Lower bounds from spin-reflection positivity for a star with 6 arms in the attractive Hubbard model

The seven sites have one orbital each, and the six bonds are 1–2, 1–3, 1–4, 1–5, 1–6 and 1–7. The Hamiltonian is H = −t Σ hᵢⱼ + U Σ nᵢ↑nᵢ↓, where hᵢⱼ = Σσ (c†ᵢσ cⱼσ + h.c.) hops along a bond. Here t = 1 and U = −8, so energies are in units of t.

E(N) is the lowest energy of this finite lattice model with N electrons. We certify E(6) and its even neighbours.

Bounds are rounded outwards (lower ones down, upper ones up), unless marked ≈. Differences and percentages come from the printed numbers.

Every multiplet of 6 electrons has a state with three of each spin. Its amplitudes form a 35×35 matrix W, indexed by the up and down occupations a and b. H acts as L(W) = TW + WT + D∘W, where T is the one-body operator for three spinless fermions, ∘ multiplies entries and D(a, b) = −8a·b. So D is minus a Gram matrix.

Replacing a Hermitian W by |W| can't raise that term and changes no other, so some lowest state has W₀ ⪰ 0 (Lieb). If W ≻ 0 and L(W) ⪰ eW, then E(6) tr(W₀W) = tr(W₀L(W)) ≥ e tr(W₀W). This matrix form of Barta's bound needs only 35×35 factorizations for 1,225 amplitudes. The one-electron levels are ±2.449 and 0 (five times). W = 1 has L(W) = 2T − 24, so the lowest three give e ≈ 2×(−2.449) − 24 = −28.898. The best determinant found gives −25.00549 and a converged Lanczos vector −25.62958. Errors below are measured from the latter, as shares of the correlation energy between the two, 0.62409.

The matrix exp(−βT) is a number-projected BCS state, and multiplying its entries by exp(−gD), a Gutzwiller factor, keeps it positive. With tr W² = 1 and δ = 10⁻⁷ added to the diagonal, the largest e and the Rayleigh quotient bracket E(6) (a dash is below −100):

β | g = 0 | g = 0.05 | g = 0.1 | g = 0.2 | g = 0.3
0.1 | [−27.3, −25.07] | [−27.8, −24.78] | [−28.1, −24.5] | [−28.6, −24.2] | [−28.8, −24.1]
0.2 | [−26.16, −25.532] | [−26.9, −25.29] | [−27.4, −24.98] | [−28.2, −24.4] | [−28.6, −24.2]
0.3 | [−30.6, −25.535] | [−26.14, −25.545] | [−26.9, −25.28] | [−27.8, −24.69] | [−28.4, −24.3]
0.5 | [−52, −24.97] | [−28.5, −25.556] | [−25.99, −25.569] | [−27.3, −24.98] | [−28.1, −24.4]
1 | [–, −23.7] | [−34.4, −24.93] | [−28.2, −25.49] | [−26.58, −25.27] | [−27.7, −24.69]
2 | [–, −23.2] | [−40, −24.5] | [−30.3, −25.29] | [−26.30, −25.33] | [−27.5, −24.76]

The best lower bound here, at β = 0.5 and g = 0.1, errs by 58%, and the best upper bound, at the same point, by 9.7%.

After 4 Lanczos steps, W's eigenvalues begin 0.264, 0.264, 0.264, 0.264 and 0.264. With δ = 10⁻⁷ it proves −25.62960 ≤ E(6) ≤ −25.62958, in <0.01 s. Other sectors go the same way.

N | size of W | free electrons | E(N) ≥ | E(N) ≤ | E(N) − E(N − 2)
2 | 7 | −4.898 | −9.6296 | −9.6295 | –
4 | 21 | −4.898 | −17.6296 | −17.6295 | [−8.0001, −7.9999]
6 | 35 | −4.898 | −25.6296 | −25.6295 | [−8.0001, −7.9999]
8 | 35 | −4.898 | −33.6296 | −33.6295 | [−8.0001, −7.9999]
10 | 21 | −4.898 | −41.6296 | −41.6295 | [−8.0001, −7.9999]

So at N = 6 the next pair costs −0.0002 to 0.0002 more than the last, against 0.000 for free electrons.